Density-matrix bounds for LiSiH₃ as its Si–H bonds stretch, (6e, 6o)

The model geometry is C3v, with these bond lengths in Å: Li–Si 2.47; each Si–H 1.51. Angle: H1–Si–H2 102°. From there Si–H1, Si–H2 and Si–H3 are set to r = 1.3, 1.51, 1.8, 2.2, 2.6, 3 and 3.8 Å, the pieces moving rigidly. At each point H is the Coulomb Hamiltonian of 6 electrons in the 6 natural orbitals of a ¹A′ CASSCF/def2-SVP solution, with 7 inner orbitals (6 a′, 1 a″) kept full. This finite model is defined by its integrals in double precision, and its lower bounds say nothing about the continuum.

Orbitals at 1.51 Å (Cs labels; main atomic weights):
1 (a′): σ(Si–H); H 1s 50%, Si 3p 28%
2 (a′): σ(Si–H1); Si 3p 40%, H1 1s 39%
3 (a″): σ(Si–H2, Si–H3); H2/H3 1s 58%, Si 3p 40%
4 (a′): σ*(Si–H); H 1s 47%, Si 3s 34%
5 (a′): σ*(Si–H1); Si 3p 54%, H1 1s 26%
6 (a″): σ*(Si–H2, Si–H3); Si 3p 54%, H2/H3 1s 40%

E(r) is H's lowest singlet eigenvalue, in millihartree (mEh) from −298.002 hartree. The correlation energy will mean its depth below the restricted Hartree–Fock solution of H that is reached from Φ, the closed-shell determinant of these orbitals with most weight in that state. How do the lower bounds hold up along this path, and do MP2 or coupled cluster fall below them?

Energy bounds are rounded outwards (lower ones down, upper ones up), and MP2, CCSD and CCSD(T) energies towards E. The bounds' gaps, and the percentages that follow, come from the printed numbers.

⟨H⟩ is linear in the one- and two-electron density matrices (the moments), so its minimum under conditions that every state obeys is a lower bound, here certified in interval arithmetic. The minimizing moments are called the optimum. With annihilators a, occupations n = a†a and their total N, ⟨B†B⟩ ≥ 0 for any linear combination B of monomials aa (D), a†a† (Q) or a†a (G). For aaa (T1) or a†aa (T2), the three-electron terms cancel in ⟨B†B + BB†⟩ ≥ 0. The moments are spin-invariant, and obey the sum rules ⟨X(N − 6)⟩ = ⟨XS_z⟩ = 0 for X = 1 or a†a.

Full CI gives the trial state Ψ (¹A′), which is numerically exact, so the gaps below are the lower bounds' own slack.
r | natural occupations | weight of Φ | correlation energy | E ≤
1.3 Å | 1.99 1.98 1.98 0.01 0.01 0.01 | 0.98 | 34.1 | 21.964
1.51 Å | 1.98 1.98 1.98 0.02 0.02 0.02 | 0.97 | 41.7 | −41.494
1.8 Å | 1.97 1.95 1.95 0.05 0.04 0.04 | 0.94 | 59.5 | −0.845
2.2 Å | 1.90 1.89 1.89 0.14 0.09 0.09 | 0.85 | 96.9 | 109.552
2.6 Å | 1.77 1.75 1.75 0.30 0.22 0.22 | 0.68 | 154 | 198.670
3 Å | 1.55 1.55 1.53 0.53 0.42 0.42 | 0.44 | 231 | 249.586
3.8 Å | 1.19 1.19 1.14 0.87 0.81 0.81 | 0.14 | 385 | 276.829

Lower bounds, with each gap as a share of the correlation energy:
r | DQ | DQG | DQG+T1 | DQG+T1+T2
1.3 Å | −13.9 (105%) | 19.35 (7.7%) | 21.851 (0.33%) | 21.960 (0.012%)
1.51 Å | −64.1 (54%) | −43.234 (4.2%) | −41.626 (0.32%) | −41.498 (0.0096%)
1.8 Å | −39.4 (65%) | −2.843 (3.4%) | −1.051 (0.35%) | −0.855 (0.017%)
2.2 Å | 38.5 (73%) | 106.65 (3.0%) | 108.976 (0.59%) | 109.516 (0.037%)
2.6 Å | 60.4 (90%) | 193.56 (3.3%) | 197.226 (0.94%) | 198.533 (0.089%)
3 Å | 3 (107%) | 241.39 (3.5%) | 247.56 (0.88%) | 249.273 (0.14%)
3.8 Å | −75 (91%) | 273.78 (0.79%) | 276.558 (0.070%) | 276.765 (0.017%)
mean seconds | 0.03 | 0.06 | 0.1 | 0.5

Next is the DQG optimum, uncertified. An eigenvalue is the least value of a condition's mean square over B with coefficients of norm 1 (– if above −10⁻⁵).
r | DQG gap | largest difference from Ψ's occupations | T1 eigenvalue | T2 eigenvalue | gap closed by T1
1.3 Å | 2.614 | 0.0027 | −0.0020 | −0.0035 | 96%
1.51 Å | 1.740 | 0.0024 | −0.0024 | −0.0038 | 92%
1.8 Å | 1.998 | 0.0038 | −0.0055 | −0.0078 | 90%
2.2 Å | 2.902 | 0.0087 | −0.014 | −0.019 | 80%
2.6 Å | 5.11 | 0.028 | −0.035 | −0.053 | 72%
3 Å | 8.196 | 0.030 | −0.054 | −0.086 | 75%
3.8 Å | 3.049 | 0.057 | −0.087 | −0.15 | 91%

At 1.51 Å, Ψ has the leading weights |222000⟩ 0.969, |112110⟩ 0.0043, |121101⟩ 0.0043 (digits are occupations of that point's natural orbitals, in order). The DQG optimum violates T1, for example on orbitals 3 [σ(Si–H2, Si–H3)], 4 [σ*(Si–H)], 5 [σ*(Si–H1)] and 6 [σ*(Si–H2, Si–H3)]. Take B₁ = a₄↓a₄↑a₃↑, B₂ = a₅↑a₄↓a₃↑ and B₃ = a₆↓a₆↑a₃↑ (braces are anticommutators).
rounded mean of | Ψ | DQG
{B₁†, B₁} = n₃↑n₄↑n₄↓ + (1−n₃↑)(1−n₄↑)(1−n₄↓) = 1 − n₃↑ − n₄↑ − n₄↓ + n₃↑n₄↑ + n₃↑n₄↓ + n₄↑n₄↓ | 0.0085 | 0.0084
{B₂†, B₂} = n₃↑n₄↓n₅↑ + (1−n₃↑)(1−n₄↓)(1−n₅↑) | 0.0092 | 0.0075
{B₃†, B₃} = n₃↑n₆↑n₆↓ + (1−n₃↑)(1−n₆↑)(1−n₆↓) | 0.0045 | 0.0028
{B₁†, B₂} = −[n₃↑n₄↓ − (1−n₃↑)(1−n₄↓)]a†₄↑a₅↑ = (1 − n₃↑ − n₄↓)a†₄↑a₅↑ | 0.0025 | 0.0019
{B₁†, B₃} = [n₃↑ + (1−n₃↑)]a†₄↑a†₄↓a₆↓a₆↑ = a†₄↑a†₄↓a₆↓a₆↑ | 0.0041 | 0.0051
{B₂†, B₃} = [n₃↑ + (1−n₃↑)]a†₄↓a†₅↑a₆↓a₆↑ = a†₄↓a†₅↑a₆↓a₆↑ | −0.0020 | −0.0012
For B = 2B₁ − B₂ − 3B₃, the last column gives ⟨B†B + BB†⟩ = 4×0.0084 + 0.0075 + 9×0.0028 − 4×0.0019 − 12×0.0051 − 6×0.0012 = −0.0097, against 0.0125 in Ψ. Alone, this 3×3 block gives E ≥ −43.203, closing 1.8% of the gap.

That optimum also violates T2, for example on orbitals 4 [σ*(Si–H)], 5 [σ*(Si–H1)] and 6 [σ*(Si–H2, Si–H3)]. Take B₁ = a†₅↓a₆↑a₄↑ and B₂ = a†₄↓a₆↑a₅↑.
rounded mean of | Ψ | DQG
{B₁†, B₁} = n₄↑(1−n₅↓)n₆↑ + (1−n₄↑)n₅↓(1−n₆↑) = n₅↓ − n₄↑n₅↓ + n₄↑n₆↑ − n₅↓n₆↑ | 0.00486 | 0.00510
{B₂†, B₂} = (1−n₄↓)n₅↑n₆↑ + n₄↓(1−n₅↑)(1−n₆↑) | 0.00499 | 0.00440
{B₁†, B₂} = −[n₆↑ + (1−n₆↑)]a†₄↑a†₄↓a₅↓a₅↑ = −a†₄↑a†₄↓a₅↓a₅↑ | −0.00408 | −0.00510
In the last column the cross term's size exceeds the Cauchy–Schwarz limit √(0.00510×0.00440) = 0.00474. For B = B₁ + B₂, ⟨B†B + BB†⟩ = 0.00510 + 0.00440 − 2×0.00510 = −0.00070, against 0.00169 in Ψ. Alone, this 2×2 block gives E ≥ −43.226, closing 0.5% of the gap.

At 3 Å, where the DQG gap is largest in mEh, Ψ has the leading weights |222000⟩ 0.444, |121110⟩ 0.085, |211101⟩ 0.085. The DQG optimum violates T2, for example on orbitals 1 [σ(Si–H1)], 4 [σ*(Si–H)], 5 [σ*(Si–H1)] and 6 [σ*(Si–H2, Si–H3)]. Take B₁ = a†₅↓a₄↑a₁↓, B₂ = a†₆↓a₆↑a₁↓ and B₃ = a†₄↓a₅↑a₁↓.
rounded mean of | Ψ | DQG
{B₁†, B₁} = n₁↓n₄↑(1−n₅↓) + (1−n₁↓)(1−n₄↑)n₅↓ = n₅↓ + n₁↓n₄↑ − n₁↓n₅↓ − n₄↑n₅↓ | 0.215 | 0.238
{B₂†, B₂} = n₁↓n₆↑(1−n₆↓) + (1−n₁↓)(1−n₆↑)n₆↓ | 0.105 | 0.082
{B₃†, B₃} = n₁↓(1−n₄↓)n₅↑ + (1−n₁↓)n₄↓(1−n₅↑) | 0.041 | 0.009
{B₁†, B₂} = [n₁↓ + (1−n₁↓)]a†₄↑a†₆↓a₆↑a₅↓ = a†₄↑a†₆↓a₆↑a₅↓ | −0.028 | −0.036
{B₁†, B₃} = −[n₁↓ + (1−n₁↓)]a†₄↑a†₄↓a₅↓a₅↑ = −a†₄↑a†₄↓a₅↓a₅↑ | −0.044 | −0.053
{B₂†, B₃} = [n₁↓ + (1−n₁↓)]a†₄↓a†₆↑a₆↓a₅↑ = a†₄↓a†₆↑a₆↓a₅↑ | −0.028 | −0.036
For B = B₁ + B₂ + 3B₃, the last column gives ⟨B†B + BB†⟩ = 0.238 + 0.082 + 9×0.009 − 2×0.036 − 6×0.053 − 6×0.036 = −0.205, against 0.201 in Ψ. Alone, this 3×3 block gives E ≥ 241.59, closing 2.4% of the gap.

That optimum also violates T1, for example on orbitals 1 [σ(Si–H1)], 4 [σ*(Si–H)] and 5 [σ*(Si–H1)]. Take B₁ = a₄↓a₄↑a₁↑ and B₂ = a₅↓a₅↑a₁↑.
rounded mean of | Ψ | DQG
{B₁†, B₁} = n₁↑n₄↑n₄↓ + (1−n₁↑)(1−n₄↑)(1−n₄↓) = 1 − n₁↑ − n₄↑ − n₄↓ + n₁↑n₄↑ + n₁↑n₄↓ + n₄↑n₄↓ | 0.175 | 0.191
{B₂†, B₂} = n₁↑n₅↑n₅↓ + (1−n₁↑)(1−n₅↑)(1−n₅↓) | 0.029 | 0.001
{B₁†, B₂} = [n₁↑ + (1−n₁↑)]a†₄↑a†₄↓a₅↓a₅↑ = a†₄↑a†₄↓a₅↓a₅↑ | 0.044 | 0.053
In the last column the cross term's size exceeds the Cauchy–Schwarz limit √(0.191×0.001) = 0.014. For B = B₁ − 3B₂, ⟨B†B + BB†⟩ = 0.191 + 9×0.001 − 6×0.053 = −0.118, against 0.172 in Ψ. Alone, this 2×2 block gives E ≥ 241.46, closing 0.9% of the gap.

At 3.8 Å, Ψ has the leading weights |222000⟩ 0.139, |121110⟩ 0.102, |211101⟩ 0.102. The DQG optimum violates T2, for example on orbitals 1 [σ(Si–H1)], 4 [σ*(Si–H)], 5 [σ*(Si–H1)] and 6 [σ*(Si–H2, Si–H3)]. Take B₁ = a†₅↓a₄↑a₁↓, B₂ = a†₆↓a₆↑a₁↓ and B₃ = a†₄↓a₅↑a₁↓.
rounded mean of | Ψ | DQG
{B₁†, B₁} = n₁↓n₄↑(1−n₅↓) + (1−n₁↓)(1−n₄↑)n₅↓ = n₅↓ + n₁↓n₄↑ − n₁↓n₅↓ − n₄↑n₅↓ | 0.367 | 0.310
{B₂†, B₂} = n₁↓n₆↑(1−n₆↓) + (1−n₁↓)(1−n₆↑)n₆↓ | 0.200 | 0.111
{B₃†, B₃} = n₁↓(1−n₄↓)n₅↑ + (1−n₁↓)n₄↓(1−n₅↑) | 0.049 | 0.015
{B₁†, B₂} = [n₁↓ + (1−n₁↓)]a†₄↑a†₆↓a₆↑a₅↓ = a†₄↑a†₆↓a₆↑a₅↓ | −0.008 | −0.055
{B₁†, B₃} = −[n₁↓ + (1−n₁↓)]a†₄↑a†₄↓a₅↓a₅↑ = −a†₄↑a†₄↓a₅↓a₅↑ | −0.011 | −0.071
{B₂†, B₃} = [n₁↓ + (1−n₁↓)]a†₄↓a†₆↑a₆↓a₅↑ = a†₄↓a†₆↑a₆↓a₅↑ | −0.008 | −0.055
For B = B₁ + B₂ + 2B₃, the last column gives ⟨B†B + BB†⟩ = 0.310 + 0.111 + 4×0.015 − 2×0.055 − 4×0.071 − 4×0.055 = −0.133, against 0.671 in Ψ. Alone, this 3×3 block, the better of two tried, gives E ≥ 273.93, closing 4.9% of the gap.

MP2, CCSD (iterated from the CISD amplitudes) and CCSD(T) are floating-point values for the same H, on the restricted Hartree–Fock solution that Φ relaxes to. A value below a lower bound is marked with the first rung that shows it. A – means that the method was not run, the reference being too poor, or did not converge. Unmarked values lie above E.
r | HOMO–LUMO gap (hartree) | MP2 | CCSD | CCSD(T)
1.3 Å | 1.08 | 32.5 | 21.994 | 21.973
1.51 Å | 0.99 | −26.8 | −41.450 | −41.479
1.8 Å | 0.72 | 23.0 | −0.719 | −0.802
2.2 Å | 0.49 | 153.9 | 109.96 | 109.649
2.6 Å | 0.35 | 274.2 | 198.90 | 197.91 < DQG+T1+T2
3 Å | 0.26 | 363.9 | 234.1 < DQG | 229.4 < DQG
3.8 Å | 0.13 | 443.9 | – | –
CCSD(T) is below this H's exact energy at 2.6 Å and 3 Å, at 3 Å by at least 249.273 − 229.4 = 19.873 mEh (8.6% of the correlation energy). CCSD is below this H's exact energy at 3 Å, by at least 249.273 − 234.1 = 15.173 mEh (6.6% of the correlation energy).

One point's lower bound and another's upper bound enclose E(3.8 Å) − E(1.51 Å), which the trial energies put at 318.323.
conditions | at least | at most | width over that
DQG | 273.78 − (−41.494) = 315.274 | 276.829 − (−43.234) = 320.063 | 1.5%
DQG+T1 | 276.558 − (−41.494) = 318.052 | 276.829 − (−41.626) = 318.455 | 0.13%
DQG+T1+T2 | 276.765 − (−41.494) = 318.259 | 276.829 − (−41.498) = 318.327 | 0.021%
DQG proves that 1.51 Å is the lowest of these points in this orbital space, whereas DQ cannot rule out 3.8 Å.